The ground-state spin of Fe₈ as a sulfide-bridged singly bridged double cubane

Sites 1, 2, 3 are Fe³⁺ (s = 5/2); sites 4…8 are Fe²⁺ (s = 2). H = Σ J Sᵢ·Sⱼ over 13 bonds (model values, cm⁻¹):
J = 250 on 1–2, 1–3, 2–3
J = 150 on 6–7, 6–8, 7–8
J = 100 on 1–4, 2–4, 3–4, 4–5, 5–6, 5–7, 5–8
Without diagonalizing, which total spin from 1/2 to 35/2 has the least energy E(S)? M is the total Sᶻ.

Bounds are rounded outwards (lower ones down, upper ones up) unless marked “about”. Differences and the percentage come from the printed bounds.

Lieb–Mattis fails on the loop 1–2–3–1, with its 3 antiferromagnetic bonds. A best collinear state turns 2, 3, 5, 6 down and frustrates 1–4, 2–3, 5–6, 7–8, for an energy −9587.5 + 2×3062.5 = −3462.5 and |M| = 1/2.

S(A) sums the spins on the sites A, and a ⊗ b → c gives the sizes of two spins and of their sum. In a coupled state Sᵢ acts as gᵢS(A) (projection theorem), with g = 1 at first. Joining A to B adds the energy K times the product S(A)·S(B), where K = Σ J gᵢgⱼ over the bonds between them:
  S₂ with S₃, 5/2 ⊗ 5/2 → 3: product (12 − 8.75 − 8.75)/2 = −2.75, K = 250, energy −687.5; g scales by 1/2 and 1/2.
  S₇ with S₈, 2 ⊗ 2 → 3: product (12 − 6 − 6)/2 = 0, K = 150, energy 0; g scales by 1/2 and 1/2.
  S₁ with S(2,3), 5/2 ⊗ 3 → 1/2: product (0.75 − 8.75 − 12)/2 = −10, K = 2×250×(1/2) = 250, energy −2500; g scales by (8.75 − 10)/0.75 = −5/3 and 8/3.
  S₆ with S(7,8), 2 ⊗ 3 → 1: product (2 − 6 − 12)/2 = −8, K = 2×150×(1/2) = 150, energy −1200; g scales by (6 − 8)/2 = −1 and 2.
  S(1,2,3) with S₄, 1/2 ⊗ 2 → 3/2: product (3.75 − 0.75 − 6)/2 = −1.5, K = 100×(−5/3) + 2×100×(4/3) = 100, energy −150; g scales by (0.75 − 1.5)/3.75 = −1/5 and 6/5.
  S(1,2,3,4) with S(6,7,8), 3/2 ⊗ 1 → 5/2: product (8.75 − 3.75 − 2)/2 = 1.5, K = 0, energy 0; g scales by (3.75 + 1.5)/8.75 = 3/5 and 2/5.
  S(1,2,3,4,6,7,8) with S₅, 5/2 ⊗ 2 → 1/2: product (0.75 − 8.75 − 6)/2 = −7, K = 100×(18/25) + 100×(−2/5) + 2×100×(2/5) = 112, energy −784.
So min E ≤ −687.5 − 2500 − 1200 − 150 − 784 = −5321.5, with S = 1/2. A matrix-product state certifies E(1/2) ≤ −5329.3. Any sector with a lower bound above that is out.

Split H − 300M into solvable pieces, whose minima add up to a lower bound. M′ is a piece's own M:
  100 S₄·S₅ − 100M′ is least at 2 ⊗ 2 → 0: 100×(−6) − 100×0 = −600
  75 S(1,2,3)² − 100M′ is least at spin 1/2: 75×0.75 − 100×(1/2) = 6.25
  25 S(6,7,8)² − 100M′ is least at spin 1: 25×2 − 100×1 = −50
  50 S(1,2,3,4)² − 200M′ is least at spin 3/2: 50×3.75 − 200×(3/2) = −112.5
  50 S(5,6,7,8)² − 200M′ is least at spin 1: 50×2 − 200×1 = −100
Bonds in several pieces get their full J: 150 + 100 = 250 on 1–2; 100 + 50 = 150 on 6–7. The pieces' fields total 200 + 100 = 300 on every site. Subtract the squares' s(s+1) terms, 5231.25. The sum is −600 + 6.25 − 50 − 112.5 − 100 − 5231.25 = −6087.5, so at M = S, E(S) ≥ −6087.5 + 300S. That reaches −5329.3 at S ≈ 2.53, and excludes S ≥ 7/2.

A moment bound minimizes ⟨H⟩ requiring only ⟨O†O⟩ ≥ 0 for spin polynomials O of a given degree (at degree 3, scalars and vectors on connected sites), and that S² acts as S(S+1) in the moments used. Optimality adds two facts about a sector's lowest state: ⟨[H, Sᵢ·Sⱼ×Sₖ]⟩ = 0, and ⟨[O, [H, O]]⟩ ≥ 0 for O = Σ c Sᵢ·Sⱼ. Certified bounds on E(S) (costs are for S = 1/2), with a dash where one wasn't run:
S | multiplets | degree 1 (8 moments, <0.1 s) ≥ | degree 2 (65, <0.1 s) ≥ | + optimality (65, 0.1 s) ≥ | + degree 3 (204, 0.2 s) ≥ | trial ≤
1/2 | 2900 | −5549.2 | −5331.1 | −5330.8 | −5329.4 | −5329.3
3/2 | 5409 | −5474.1 | −5254.4 | −5254.4 | −5253.5 | −5225.6
5/2 | 7221 | −5302.3 | −5075.1 | – | – | –
The spins not listed are already excluded.

Degree 1 removes S = 5/2; degree 2 removes S = 3/2. E(1/2) is enclosed to 0.1 cm⁻¹ (0.0019% of 5329.3). So the ground state has S = 1/2, as the collinear state suggests. The lowest level of another spin lies between −5253.5 + 5329.3 = 75.8 and −5225.6 + 5329.4 = 103.8 cm⁻¹ higher. In H − hM, no higher spin crosses before h = 75.8 cm⁻¹, about 81 T at g = 2 (0.9337 cm⁻¹ per tesla).

Uncertified, symmetrized ⟨Sᵢ·Sⱼ⟩ at S = 1/2 in the last relaxation (trial state in brackets), for one bond of each symmetry class: −4.25 (−4.25) on 1–2, −0.49 (−0.49) on 1–4, −5.22 (−5.22) on 4–5, −0.91 (−0.91) on 5–6, −2.67 (−2.67) on 6–7.